A particle in a floor plan of eight rectangles

· A B C
D E · ·
F G · ·
H · · ·

The columns are 1, 3, 1 and 2 wide, and the rows, from the top, 4, 4, 1 and 1 high. Bound the lowest eigenvalue λ of the continuum −∇² in the lettered region, with ψ = 0 on its walls. Then bound the probabilities of some well-occupied rectangles.

Bounds, including those on probabilities, are rounded outwards (lower ones down, upper ones up). Gaps and the probabilities' ranges come from the printed bounds.

Enlarging the region lowers λ, so the enclosing 7×10 box gives λ ≥ π²(1/49 + 1/100) ≥ 0.3001. Rounding it into a disc of the same area 45 also lowers it (Faber–Krahn), so λ ≥ 2.4048²π/45 ≥ 0.4037. Along a wall-to-wall chord of length ℓ, the kinetic energy is at least π²/ℓ² per unit probability. Summed over the axis-parallel chords through a point, 1/ℓ² is 1/81 + 1/36 = 13/324 in A; 1/81 + 1/16 = 97/1296 in E and G; 1/36 + 1/16 = 13/144 in B, C, D and F; 1/36 + 1 = 37/36 in H. So λ ≥ 13π²/324 ≥ 0.3960.

The inscribed 6×4 rectangle ABC gives λ ≤ 13π²/144 ≤ 0.8911. A better trial state mixes the normalized ground states of three rectangles, each extended by zero: u₁ on ABC (6×4, level 0.8911), u₂ on DEFG (4×5, level 1.012) and u₃ on AEG (3×9, level 1.219). Where they overlap, (∫uᵢuⱼ, ∫∇uᵢ·∇uⱼ) is (0.312, 0.124) for u₁u₃; (0.602, 0.445) for u₂u₃. These are rounded to the safe side, and ψ = 10u₁ + u₂ + 4u₃ has ∫ψ² ≥ 146.776 and ∫|∇ψ|² ≤ 123.106, so λ ≤ 0.8388.

Hersch's method gives each shared edge its own number p, and adds p∫ψ² over that edge to the energy on one side and −p∫ψ² on the other, which changes nothing in total. Each rectangle then separates into intervals with these Robin coefficients at their ends (∞ at walls), and λ is at least the lowest rectangle's level. The table gives each interval's two coefficients and its ground state, with rounded constants and coordinates measured within the rectangle, and adds up the exact levels, each rounded down.

rectangle | x ends: ground state | y ends: ground state | level ≥
A | (∞, 0.28): sin(0.658x) | (0.17, ∞): sin(0.478(4−y)) | 0.432 + 0.228 = 0.660
B | (−0.28, 0.47): sin(0.234(1−x) + 0.46) | (∞, ∞): sin(πy/4) | 0.054 + 0.616 = 0.670
C | (−0.47, ∞): sin(0.211(2−x)) | (∞, ∞): sin(πy/4) | 0.044 + 0.616 = 0.660
D | (∞, −0.92): sin(0.486x) | (1.29, ∞): sin(0.666(4−y)) | 0.236 + 0.443 = 0.679
E | (0.92, ∞): sin(0.807(3−x)) | (0.9, −0.17): sin(0.122y + 0.13) | 0.651 + 0.014 = 0.665
F | (∞, −0.18): sin(1.45x) | (3.04, −1.29): sinh(1.19y + 0.41) | 2.093 − 1.415 = 0.678
G | (0.18, ∞): sin(0.618(3−x)) | (∞, −0.9): sin(0.542y) | 0.382 + 0.294 = 0.676
H | (∞, ∞): sin(πx) | (∞, −3.04): sinh(3.03y) | 9.869 − 9.155 = 0.714

Hence λ ≥ 0.660, set by A and C. Subdividing tightens this. Each row below uses the optimal p on its grid for the lower bound, and Rayleigh–Ritz with piecewise biquadratic functions for the upper one. Graded parts grow as 1:3:5:… from both ends.

parts per side | numbers p | functions | lower | upper | gap/upper | time
1 | 8 | 17 | 0.664 | 0.777 | 15% | 6 ms
2 equal | 48 | 97 | 0.701 | 0.763 | 8.1% | 10 ms
4 equal | 224 | 449 | 0.728 | 0.756 | 3.7% | 30 ms
8 equal | 960 | 1921 | 0.742 | 0.754 | 1.6% | 0.1 s
8 graded | 960 | 1921 | 0.7469 | 0.7529 | 0.80% | 0.1 s
16 graded | 3968 | 7937 | 0.7510 | 0.7527 | 0.23% | 0.5 s

The certificate's 0.660 closes 73% of the gap between Faber–Krahn's 0.4037 and the upper bound 0.7527.

Add a potential ±v where the ground state has probability P. As a trial state it gives λ(±v) ≤ λ ± vP, so with λ ≤ 0.7527, Hersch's lower bounds on λ(+v) and λ(−v) confine P.

place | v | λ(+v) ≥ | λ(−v) ≥ | proved range of P | best trial state
A | 0.1 | 0.7947 | 0.6977 | 42.0% to 55.0% | 48.9%
E | 0.1 | 0.7689 | 0.7177 | 16.2% to 35.0% | 24.2%
B | 0.2 | 0.7782 | 0.7120 | 12.7% to 20.4% | 16.6%
C | 0.2 | 0.7639 | 0.7294 | 5.6% to 11.7% | 8.5%